Pairing of 48 active electrons in shells of a spherical metal cluster: quasi-spin bounds

Above four frozen levels, the model keeps six levels (1f, 2p, 1g, 2d, 1h, 3s) at ε = 0, 1.1, 1.8, 3.4, 3.9, 4 (in model units), with room for Ω = 7, 3, 9, 5, 11, 1 time-reversed pairs. All 48 electrons are paired (seniority 0). With p_j pairs in level j, and S₊ = Σ S_j₊ creating a pair in any state,
H = 2.2 p₂ + 3.6 p₃ + 6.8 p₄ + 7.8 p₅ + 8 p₆ − G S₊S₋, G = 0.06.
Bound the lowest energy E in this sector.

Bounds are rounded outwards (lower ones down, upper ones up), and the terms that go into them to the safe side. Gaps come from the printed numbers, unless stated otherwise.

The levels are quasi-spins 7/2, 3/2, 9/2, 5/2, 11/2, 1/2, with S_j₊S_j₋ = p_j(Ω_j − p_j + 1). The Fermi sea p = (7, 3, 9, 5, 0, 0) gives E ≤ 73 − 0.06·(7·1 + 3·1 + 9·1 + 5·1) = 71.56. The total quasi-spin is ≤ 18, so its Casimir gives S₊S₋ ≤ 24·13 = 312 and E ≥ 73 − 0.06·312 = 54.28. The state φ that attains 312 fills each level to 2/3, and has energy (2/3)·166.8 − 18.72 ≤ 92.480.

Pair vibrations (RPA). Close the lowest three levels, with 19 pairs and energy 39. Let b = S_j₋/√Ω_j above and S_j₊/√Ω_j below. Then b†b is at most the number of excitations and [b, b†] ≤ 1, so Bogoliubov's sum of squares for true bosons, if stable, still bounds H from below. Give the bosons the coupling 0.059, and bound the other 0.001 of G by the Casimir. The modes solve
7/z + 3/(z − 2.2) + 9/(z − 3.6) + 5/(6.8 − z) + 11/(7.8 − z) + 1/(8 − z) = 1/0.059.
At z = 5.775 the left side is at most 1.2122 + 0.8392 + 4.1380 + 4.8781 + 5.4321 + 0.4495 < 1/0.059, so this chemical potential is stable, and the roots below that are ≤ 0.3688, 2.3671 and 4.7274. Their shifts from the closed levels give the zero-point energy, and the five extra pairs count at the chemical potential, so E ≥ 39 + 5·5.775 − (0.3688 − 0) − (2.3671 − 2.2) − (4.7274 − 3.6) − 0.001·312 ≥ 65.899.

Two-level pieces. Write H as a sum of five pieces, each with one step of the spectrum and a share of G, so that E is at least the sum of their minima. With q pairs above level k, a piece is tridiagonal in q, for two quasi-spins that Perron–Frobenius makes maximal.
k | piece | quasi-spins | q | lowest ≥
1 | 2.2 q − 0.00006 S₊S₋ | 7/2, 29/2 | 17 to 24 | 37.3863
2 | 1.4 q − 0.00006 S₊S₋ | 5, 13 | 14 to 24 | 19.5884
3 | 3.2 q − 0.04062 S₊S₋ | 19/2, 17/2 | 5 to 17 | 11.5859
4 | 1 q − 0.0192 S₊S₋ | 12, 6 | 0 to 12 | −0.9482
5 | 0.2 q − 0.00006 S₊S₋ | 35/2, 1/2 | 0 to 1 | −0.0173
Piece 1 has diagonal (37.38632, 39.58632, 41.78656, 43.98704, 46.18776, 48.38872, 50.58992, 52.79136) and off-diagonal −0.00006·(√1512, √2508, √3000, √3024, √2640, √1932, √1008). Shifted by −37.3863, its pivots are 2.00×10⁻⁵, 1.93, 4.40, 6.60, 8.80, 11.0, 13.2, 15 > 0.
Piece 5 has diagonal (−0.01728, 0.182) and off-diagonal −0.00006·(√288). Shifted by 0.0173, its pivots are 2.00×10⁻⁵, 0.15 > 0.
Summing all five, E ≥ 67.595.

Barta. No off-diagonal element of H is positive, so E is at least the least local energy Hψ/ψ of any ψ > 0. With the amplitude Π x_j^p_j on each placement of the 24 pairs, Hψ/ψ = Σ 2ε_j p_j − G[24 + (Σ p_j/x_j)(Σ (Ω_j − p_j) x_j)]. For x = 1, 0.76, 0.59, 0.26, 0.12, 0.1, the five lowest of the 1,919 fillings p and the highest are
(7, 3, 9, 5, 0, 0): 73 − 0.06·(24 + 45.4324·1.42) ≥ 67.689
(7, 3, 9, 0, 4, 1): 78.2 − 0.06·(24 + 69.535·2.14) ≥ 67.831
(7, 3, 9, 4, 0, 1): 74.2 − 0.06·(24 + 51.5863·1.58) ≥ 67.869
(7, 3, 9, 4, 1, 0): 74 − 0.06·(24 + 49.9196·1.56) ≥ 67.887
(7, 3, 9, 0, 5, 0): 78 − 0.06·(24 + 67.8683·2.12) ≥ 67.927
(1, 3, 9, 5, 6, 0): 119.8 − 0.06·(24 + 89.4324·6.7) ≥ 82.408
So E ≥ 67.689.

Cauchy–Schwarz. Here the hole ordering S₊S₋ = S₋S₊ + 12 does better. With weights w = 0.059, 0.037, 0.153, 0.229, 0.441, 0.081 of sum 1, S₋S₊ ≤ Σ S_j₋S_j₊/w_j, so H ≥ Σ f_j(p_j) − 0.72 with convex f_j:
f₁ = −(0.06/0.059)(p + 1)(7 − p), increments −5.085, −3.051, −1.017, 1.017, 3.051, 5.085, 7.119
f₂ = 2.2 p − (0.06/0.037)(p + 1)(3 − p), increments 0.578, 3.822, 7.065
f₃ = 3.6 p − (0.06/0.153)(p + 1)(9 − p), increments 0.855, 1.639, 2.424, 3.208, …, 7.129
f₄ = 6.8 p − (0.06/0.229)(p + 1)(5 − p), increments 6.014, 6.538, 7.062, 7.586, 8.110
f₅ = 7.8 p − (0.06/0.441)(p + 1)(11 − p), increments 6.576, 6.848, 7.120, 7.392, …, 9.297
f₆ = 8 p − (0.06/0.081)(p + 1)(1 − p), increments 8.741
The 24 smallest increments end at 7.120 (next: 7.129) and give p = (7, 3, 8, 3, 3, 0), so E ≥ 0 + 6.6 + 25.2705 + 18.3039 + 19.0462 − 0.7408 − 0.72 ≥ 67.759.

The projected BCS state (S₁₊ + 0.7 S₂₊ + 0.51 S₃₊ + 0.11 S₄₊ + 0.049 S₅₊ + 0.043 S₆₊)²⁴|0⟩/24! has a squared norm of about 1.39×10⁻¹⁴, the t²⁴ coefficient of (1 + t)⁷ (1 + 0.49 t)³ (1 + 0.2601 t)⁹ (1 + 0.0121 t)⁵ (1 + 0.002401 t)¹¹ (1 + 0.001849 t). It has ⟨p⟩ ≈ 6.95, 2.95, 8.74, 2.95, 2.24, 0.163 and, from unrounded values, Σ 2ε_j⟨p_j⟩ ≤ 76.81942 and ⟨S₊S₋⟩ ≥ 121.85391, so E ≤ 76.81942 − 0.06·121.85391 ≤ 69.5082. Barta's least and greatest local energies Hψ/ψ for a converged ψ > 0 (1,919 components, 60 ms) give 69.4899 ≤ E ≤ 69.4900, with ⟨p⟩ ≈ 6.95, 2.95, 8.74, 2.97, 2.22, 0.162. That upper bound is a gain of 2.07 on the sea, of which this projected state misses 0.88%.

The column G = 0.06 gives the gap from each lower bound above to 69.4900, as a share of that gain. The other two use their own gains, and retuned, unrounded bounds.
method | G = 0.015 | G = 0.06 | G = 0.24 | time
Casimir | 14177% | 735% | 77% | <1 ms
bosons | 4.4% | 173% | 48% | 0.1 s
two-level pieces | 436% | 92% | 7.4% | 0.1 s
Barta | 636% | 87% | 6.3% | 70 ms
Cauchy–Schwarz | 392% | 84% | 34% | 0.1 s